Ground-space overlaps and the gap of a 5-state chain with a matrix-product ground state

On an infinite chain with the states |0⟩, |1⟩, |2⟩, |3⟩, |4⟩, Ω has amplitudes ⋯A(s₁)A(s₂)⋯, where
A(0) = [[1,0,0], [0,1,0], [0,0,−1]]
A(1) = [[0,2,0], [0,0,1], [−2,0,0]]
A(2) = [[0,0,2], [1,0,0], [0,1,0]]
A(3) = [[0,1,0], [0,0,−1], [1,0,0]]
A(4) = [[0,0,1], [1,0,0], [0,−1,0]]
In H = Σhᵢ, each h projects 2 adjacent sites on the kernel of their density matrix in Ω. Bound the bulk gap Δ.

All bounds are rounded outwards (lower ones down, upper ones up). Percentages come from the printed bounds.

The entries of A(s₁)A(s₂) give the 2-site states that occur in Ω:
(1,1): |00⟩ + 2|12⟩ + 2|14⟩ − 4|21⟩ + 2|23⟩ + |32⟩ + |34⟩ − 2|41⟩ + |43⟩
(1,2): 2|01⟩ + |03⟩ + 2|10⟩ + 2|22⟩ − 2|24⟩ + |30⟩ + |42⟩ − |44⟩
(1,3): 2|02⟩ + |04⟩ + 2|11⟩ − 2|13⟩ − 2|20⟩ + |31⟩ − |33⟩ − |40⟩
(2,1): |02⟩ + |04⟩ − 2|11⟩ + |13⟩ + |20⟩ + 2|31⟩ − |33⟩ + |40⟩
(2,2): |00⟩ + |12⟩ − |14⟩ + 2|21⟩ + |23⟩ − |32⟩ + |34⟩ + 2|41⟩ + |43⟩
(2,3): |01⟩ − |03⟩ − |10⟩ + 2|22⟩ + |24⟩ + |30⟩ + 2|42⟩ + |44⟩
(3,1): 2|01⟩ − |03⟩ − 2|10⟩ + |22⟩ + |24⟩ + |30⟩ − |42⟩ − |44⟩
(3,2): −|02⟩ + |04⟩ − 4|11⟩ − 2|13⟩ + |20⟩ + 2|31⟩ + |33⟩ − |40⟩
(3,3): |00⟩ − 4|12⟩ − 2|14⟩ + |21⟩ − |23⟩ + 2|32⟩ + |34⟩ − |41⟩ + |43⟩
They span 9 of 25 dimensions. Products of length 2 span all 3×3 matrices and 3 sites have exactly 9 zero-energy states. So on any longer stretch those differ only by their end indices, and Ω is the infinite chain's only one.

Lower bounds. Let εₘ be the least nonzero level of m consecutive terms with open ends. Terms more than 1 apart commute, so their products are ≥ 0, and ‖h‖ ≤ 1. Squaring the block and adding its translates, as Knabe did, then gives Δ ≥ (mεₘ − 1)/(m − 1), which no length below makes positive. A semidefinite program also finds a γ for which H² − γH splits into positive m-term pieces and positive distant products, so Δ ≥ γ.
m | largest matrix | εₘ ≥ | unknowns in the program | γ | seconds
2 | 42 | 0.0490 | 51 | fails (≈ −0.59) | 0.05
3 | 209 | 0.0614 | 2301 | 0.00934 | 5

The transfer map E(X) = ΣA(s)XA(s)ᵀ is [[1,5,5], [2,1,2], [5,2,1]] on X₁₁,X₂₂,X₃₃ and [[1,1,3], [0,−1,−3], [−3,1,−1]] on X₁₂,X₂₃,X₃₁ (likewise transposed). From (x + 4)(x + 1)(x − 8)(x³ + x² + 11x − 4)² = 0 its top eigenvalue is λ = 8, with left eigenvector L = diag(1, 1, 1) and right R = diag(15, 8, 13). The next in modulus is −4, so the correlation length is 1.44.

Inner products of n-site ground states are entries of Eⁿ, here block by block:
E²: [[36,20,20], [14,15,14], [14,29,30]]; [[−8,3,−3], [9,−2,6], [0,−5,−11]]
E³: [[176,240,240], [114,113,114], [222,159,158]]; [[1,−14,−30], [−9,17,27], [33,−6,26]]
They fix δ = ‖G_XY G_YZ − G_XYZ‖, where G projects on the zero-energy states of adjacent stretches X, Y, Z. Following Fannes, Nachtergaele and Werner, cover the chain by blocks XY of m terms, s = |X| = |Z| sites apart. Each is at least εₘ(1 − G), and those projectors add up to an operator with gap at least 1 − 2δ. Averaging over the s placements gives Δ ≥ (s/m)εₘ(1 − 2δ):
2+1+2 sites: δ ≤ 0.807, no bound
2+2+2 sites: δ ≤ 0.338, Δ ≥ (2/3)·0.0614·0.324 ≥ 0.0132
Nachtergaele's martingale method instead sorts an excitation by the leftmost site Z at which it leaves the ground space. If YZ has n sites and m terms, X is infinite and δ√n < 1, then Δ ≥ εₘ(1 − δ√n)²/m:
∞+2+1 sites: δ ≤ 0.356, δ√3 ≤ 0.617, Δ ≥ 0.0490·0.383²/2 ≥ 0.00359
∞+3+1 sites: δ ≤ 0.16, δ√4 ≤ 0.32, Δ ≥ 0.0614·0.68²/3 ≥ 0.00946

One site has density matrix [[12,0,0,0,0], [0,35,0,−9,0], [0,0,25,0,11], [0,−9,0,12,0], [0,0,11,0,12]]/96. A single mode Σₓe^(ikx)(Oₓ − ⟨O⟩)Ω is orthogonal to Ω, so Δ is at most its energy f/S, where f and S are the Fourier sums over all x of ⟨O₀†HOₓ⟩ and of the connected Cₓ = ⟨O₀†Oₓ⟩. Cₓ and S come from unrounded values. The 9 best distinct bounds from the |s⟩⟨t|, with k the best multiple of π/2 or π/3 for each O:
O | ⟨O⟩ | C₀, C₁, C₂ | f | k | S | Δ ≤
|1⟩⟨0| | 0 | 1/8, −41/2304, −0.00722 | 0.08774 − 0.003820 cos k | 2π/3 | 0.1587 | 0.565
|1⟩⟨1| | 35/96 | 0.232, −265/9216, 43/4608 | 0.234 − 0.0228 cos k | π | 0.324 | 0.793
|1⟩⟨2| | 0 | 25/96, −13/192, −71/4608 | 0.187 − 0.0582 cos k | 2π/3 | 0.377 | 0.574
|1⟩⟨3| | −3/32 | 119/1024, −193/9216, 65/9216 | 0.09570 − 0.008213 cos k | π | 0.1844 | 0.564
|1⟩⟨4| | 0 | 1/8, −25/1152, −3/2048 | 0.0980 − 0.0161 cos k | π | 0.163 | 0.700
|2⟩⟨0| | 0 | 1/8, −5/256, −49/6144 | 0.1220 − 0.02706 cos k | 2π/3 | 0.1592 | 0.852
|2⟩⟨1| | 0 | 35/96, −13/192, −71/4608 | 0.3562 − 0.07492 cos k | 2π/3 | 0.4808 | 0.819
|2⟩⟨2| | 25/96 | 0.193, −229/9216, 61/4608 | 0.2374 − 0.01866 cos k | π | 0.2957 | 0.866
|2⟩⟨3| | 0 | 1/8, −1/576, −25/3072 | 0.130 − 0.0174 cos k | π/2 | 0.145 | 0.897
Optimizing a plane wave of one tensor that replaces the A's on 1, 2, 3 sites (36, 180, 900 parameters, 6 s) gives Δ ≤ 0.114, 0.0889, 0.0860 at k = π.

So 0.0132 ≤ Δ ≤ 0.0860, a width of 85% of the upper bound. Overlapping blocks reach 15% of the upper bound, and the martingale method 11%.